Cluster expansion of a lattice gas on the trillium lattice: how to share the energy among clusters

The infinite trillium lattice has sites (2,1,−1), (0,0,0), (−1,2,1), (1,−1,2), repeated with periods (4,0,0), (0,4,0) and (0,0,4), with metric R² = x² + y² + z². Each site has an occupation n = 0 or 1, and H = Σ V nᵢnⱼ + Σ W nᵢnⱼnₖ − Σ μ nᵢ, counting each pair once, with couplings labelled by symmetry class. W acts on every image of the equilateral triangle (−2,1,−1), (0,0,0), (−1,2,1) (1 per site).

class | R² | example | pairs per site
1 | 6 | (2,1,−1) to (0,0,0) | 3

Bound the ground-state energy per site, E₀, for (V₁, W, μ) = (2, −1, 8), (6, −1, 14) and (10, −5, 46).

With spatial averages θ = ⟨n⟩, P = ⟨nᵢnⱼ⟩ and T = ⟨nᵢnⱼnₖ⟩, the energy per site is E = 3V₁P₁ + WT − μθ. If a cluster's energy ε averages to E over its symmetry images, then E₀ ≥ min ε. Equal shares divide each coefficient by the number of such terms in the cluster. Optimized shares, from a linear program, move weight between terms that are congruent under the lattice's symmetries. Consistent marginals also allow differences of congruent products that are not in H, which average to zero too. Every bound is checked exactly on all states. The clusters need not be nested, and a site's letter also stands for its value.

sites | cluster | terms in θ, P₁, T | states up to symmetry
6 | a (4,0,−4), b (3,−2,−3), c (5,−1,−2), d (0,4,0), e (−1,2,1), f (1,3,2) | 6, 6, 2 | 16
7 | a (1,−1,−2), b (−2,1,−1), c (2,1,−1), d (0,0,0), e (−1,−2,1), f (−1,2,1), g (1,−1,2) | 7, 9, 3 | 32
9 | a (2,1,−1), b (4,0,0), c (0,4,0), d (−1,2,1), e (3,2,1), f (1,−1,2), g (1,3,2), k (2,1,3), l (0,0,4) | 9, 12, 4 | 176
10 | a (3,2,−3), b (1,−1,−2), c (1,3,−2), d (2,1,−1), e (0,0,0), f (4,0,0), g (0,4,0), k (−1,2,1), l (3,2,1), m (1,3,2) | 10, 15, 4 | 352

The 6-site cluster can be checked by hand. The table below lists its states up to symmetry, with their sums of the terms in θ, P₁, T, and their energies.
For (2, −1, 8), equal shares for (θ, P₁, T) are (−4/3, 1, −1/2), which gives ε₁ ≥ −10/3.
For (6, −1, 14), equal shares are (−7/3, 3, −1/2), which gives ε₂ ≥ −14/3.
For (10, −5, 46), equal shares are (−23/3, 5, −5/2), which gives ε₃ ≥ −21.

abcdef | sums of its terms | 6ε₁ | 6ε₂ | 6ε₃
000000 | 0, 0, 0 | 0 | 0 | 0
000001 | 1, 0, 0 | −8 | −14 | −46
000011 | 2, 1, 0 | −10 | −10 | −62
000111 | 3, 3, 1 | −9 | 9 | −63
001001 | 2, 0, 0 | −16 | −28 | −92
001010 | 2, 0, 0 | −16 | −28 | −92
001011 | 3, 1, 0 | −18 | −24 | −108
001100 | 2, 0, 0 | −16 | −28 | −92
001101 | 3, 1, 0 | −18 | −24 | −108
001110 | 3, 1, 0 | −18 | −24 | −108
001111 | 4, 3, 1 | −17 | −5 | −109
011011 | 4, 2, 0 | −20 | −20 | −124
011101 | 4, 2, 0 | −20 | −20 | −124
011110 | 4, 2, 0 | −20 | −20 | −124
011111 | 5, 4, 1 | −19 | −1 | −125
111111 | 6, 6, 2 | −18 | 18 | −126

For (2, −1, 8), take vacancies only where z ≡ 0 mod 3 (12-site cell, space group P4₁2₁2). Its moments (θ, P₁, T) are (2/3, 1/3, 0), so E₀ ≤ −10/3. The table gives a lowest state of each cluster under equal shares, and its lower bounds. Gaps, in brackets, are relative to the ordering energy (a uniformly random configuration’s energy minus this one’s), −21/8 + 10/3 = 17/24. Consistent marginals gain nothing over optimized shares on these clusters. An entry “same” repeats the bound to its left.

sites | lowest state | equal | optimized
6 | 011011 | −10/3 | same
7 | 1110111 | −34/7 (215%) | −10/3
9 | 111101011 | −143/36 (90%) | −10/3
10 | 1100011110 | −4 (94%) | −10/3

So E₀ = −10/3. On 7 sites equal shares pick 1110111, which, averaged over the cluster's symmetries, gives ⟨ad⟩ = 0 but ⟨ac⟩ = 1, although these are congruent.

For (6, −1, 14), take particles only where z ≡ 0 mod 3 (12-site cell, space group P4₁2₁2). Its moments are (1/3, 0, 0), so E₀ ≤ −14/3. Gaps, in brackets, are relative to the ordering energy, −21/8 + 14/3 = 49/24. Consistent marginals gain nothing over optimized shares on these clusters.

sites | lowest state | equal | optimized
6 | 001001 | −14/3 | same
7 | 0010011 | −6 (65%) | −14/3
9 | 011111001 | −29/6 (8.2%) | −14/3
10 | 1100011110 | −6 (65%) | −14/3

So E₀ = −14/3. On 7 sites equal shares pick 0010011, which gives ⟨d⟩ = 0 but ⟨a⟩ = 1/2.

For (10, −5, 46), take the full lattice. Its moments are (1, 1, 1), so E₀ ≤ −21. Gaps, in brackets, are relative to the ordering energy, −129/8 + 21 = 39/8. Consistent marginals gain nothing over optimized shares on these clusters.

sites | lowest state | equal | optimized
6 | 111111 | −21 | same
7 | 1110111 | −206/7 (173%) | −21
9 | 111101011 | −883/36 (72%) | −21
10 | 1110110111 | −124/5 (78%) | −21

So E₀ = −21.

The linear programs for the two largest clusters took 0.07 s on 9 sites and 0.2 s on 10 sites.